A wire network of eight cells at flux 1/8 per square

1 · 2 · ·
1 3 4 5 5
1 6 7 8 ·
6 6 · · ·

Equal digits mark the unit squares of one cell, and thin wires follow the cells' outlines. With f = 1/8 flux quanta per square, bound the lowest eigenvalue λ of (−i d/ds − a)², where a is the vector potential along a wire and junctions are Kirchhoff. In a superconductor, λ sets the Little–Parks shift of Tc.

Bounds are rounded outwards (lower ones down, upper ones up). Percentages come from the printed bounds.

From the picture's lower left corner, the junctions are at A(1, 3), B(2, 3), C(3, 3), D(1, 2), E(2, 2), F(3, 2), G(4, 2), H(0, 1), I(2, 1), J(3, 1). A ring of length P whose flux is δ from an integer costs at least (2πδ/P)². Share out each wire's kinetic energy among rings:

cells enclosed | wires | P | flux | level | share | share×level ≥
1 | AD AH DH | 8 | 3/8 | 9π²/1024 | 1/2 | 0.0433
6 | DE DH EI HI | 8 | 3/8 | 9π²/1024 | 1/2 | 0.0433
8 | FG FJ GJ | 4 | 1/8 | π²/256 | 1/4 | 0.0096
2, 4 | BC′ BE CF EF | 6 | 1/4 | π²/144 | 1/2 | 0.0342
4, 5 | BC BE CG EF FG | 8 | 3/8 | 9π²/1024 | 1/4 | 0.0216
4, 5, 8 | BC BE CG EF FJ GJ | 10 | 1/2 | π²/100 | 1/4 | 0.0246
2, 3, 4, 7 | AB AD BC′ CF DE EI FJ IJ | 10 | 1/2 | π²/100 | 1/4 | 0.0246
3, 4, 7, 8 | AB AD BC CF DE EI FG GJ IJ | 10 | 1/2 | π²/100 | 1/4 | 0.0246
1, 2, 3, 4, 5, 6, 7 | AB AH BC′ CG FG FJ HI IJ | 20 | 3/2 | π²/400 | 1/4 | 0.0061
1, 3, 4, 5, 6, 7, 8 | AB AH BC CG GJ HI IJ | 18 | 3/2 | π²/324 | 1/4 | 0.0076

No wire's shares may exceed 1 in all, and each wire collects share×level from every ring through it. The phase θ is for later.

wire | cells beside it | ℓ | θ = 2πf∫x dy | share used | cost per probability
AB | 3 | 1 | 0 | 1 | 0.0246 + 0.0246 + 0.0061 + 0.0076 = 0.0629
AD | 1, 3 | 1 | −π/4 | 1 | 0.0433 + 0.0246 + 0.0246 = 0.0925
AH | 1 | 5 | π/4 | 1 | 0.0433 + 0.0061 + 0.0076 = 0.0570
BC | 2, 4 | 1 | 0 | 1 | 0.0216 + 0.0246 + 0.0246 + 0.0076 = 0.0784
BC′ | 2 | 3 | −π/4 | 1 | 0.0342 + 0.0246 + 0.0061 = 0.0649
BE | 3, 4 | 1 | −π/2 | 1 | 0.0342 + 0.0216 + 0.0246 = 0.0804
CF | 4, 5 | 1 | −3π/4 | 1 | 0.0342 + 0.0246 + 0.0246 = 0.0834
CG | 5 | 4 | −5π/4 | 1 | 0.0216 + 0.0246 + 0.0061 + 0.0076 = 0.0599
DE | 3, 6 | 1 | 0 | 1 | 0.0433 + 0.0246 + 0.0246 = 0.0925
DH | 1, 6 | 2 | −π/4 | 1 | 0.0433 + 0.0433 = 0.0866
EF | 4, 7 | 1 | 0 | 1 | 0.0342 + 0.0216 + 0.0246 = 0.0804
EI | 6, 7 | 1 | −π/2 | 1 | 0.0433 + 0.0246 + 0.0246 = 0.0925
FG | 5, 8 | 1 | 0 | 1 | 0.0096 + 0.0216 + 0.0246 + 0.0061 = 0.0619
FJ | 7, 8 | 1 | −3π/4 | 1 | 0.0096 + 0.0246 + 0.0246 + 0.0061 = 0.0649
GJ | 8 | 2 | −π | 1 | 0.0096 + 0.0246 + 0.0246 + 0.0076 = 0.0664
HI | 6 | 4 | π/2 | 1 | 0.0433 + 0.0061 + 0.0076 = 0.0570
IJ | 7 | 1 | 0 | 1 | 0.0246 + 0.0246 + 0.0061 + 0.0076 = 0.0629

The cheapest wire bounds the whole, so λ ≥ 0.0570, set by AH and HI. From above, London's trial state has constant modulus. If its phase winds (0, 0, 0, 0, 0, 1, 0, 0) times around the cells, its loop currents 2πj obey Kirchhoff's equations, with lengths as resistances and winding − flux as the source:

8j₁ − j₃ − 2j₆ = −3/8
4j₂ − j₄ = −1/8
−j₁ + 4j₃ − j₄ − j₆ = −1/8
−j₂ − j₃ + 4j₄ − j₅ − j₇ = −1/8
−j₄ + 6j₅ − j₈ = −1/4
−2j₁ − j₃ + 8j₆ − j₇ = 1 − 3/8
−j₄ − j₆ + 4j₇ − j₈ = −1/8
−j₅ − j₇ + 4j₈ = −1/8

Thus j ≈ (−0.0391, −0.0530, −0.0489, −0.0870, −0.0664, 0.0554, −0.0545, −0.0615), and Σj×(right side) ≈ 0.1040. Times 4π², over the total length 31, this gives λ ≤ 0.1325. The windings (1, 0, 0, 0, 0, 0, 0, 0) give the next-lowest value, 0.1503.

Solving on each wire gives an exact count. The levels below k² number Σ⌊kℓ/π⌋ plus the negative pivots of the Hermitian matrix with diagonal Σ cot kℓ and off-diagonals −Σexp(iθ)/sin kℓ.

Here every kℓ is below π, so only the pivots count.

k | pivots, A to J | count
0.3414 | 5.49, 7.43, 4.39, 4.71, 6.55, 6.95, 2.74, 0.658, 3.29, 0.0021 | 0
0.3415 | 5.49, 7.42, 4.39, 4.71, 6.55, 6.95, 2.74, 0.657, 3.28, −0.0049 | 1

The count gives 0.116553 ≤ λ ≤ 0.116623. The rings reach 49% of that upper bound, and London's exceeds it by 14%.

The three methods at this and other fields:

flux f | rings' bound, best shares | λ | London's bound | windings
1/16 | 0.0299 | 0.0435 to 0.0436 | 0.0453 | (0, 0, 0, 0, 0, 0, 0, 0)
1/8 | 0.0604 | 0.116553 to 0.116623 | 0.133 | (0, 0, 0, 0, 0, 1, 0, 0)
3/16 | 0.0822 | 0.142 to 0.143 | 0.201 | (1, 0, 0, 0, 1, 1, 0, 0)
1/4 | 0.0583 | 0.105 to 0.106 | 0.198 | (1, 0, 0, 0, 1, 1, 0, 0)
3/8 | 0.0635 | 0.104 to 0.105 | 0.288 | (1, 0, 0, 1, 1, 1, 0, 0)
1/2 | 0.108 | 0.147 to 0.148 | 0.360 | (2, 0, 0, 1, 1, 2, 0, 1)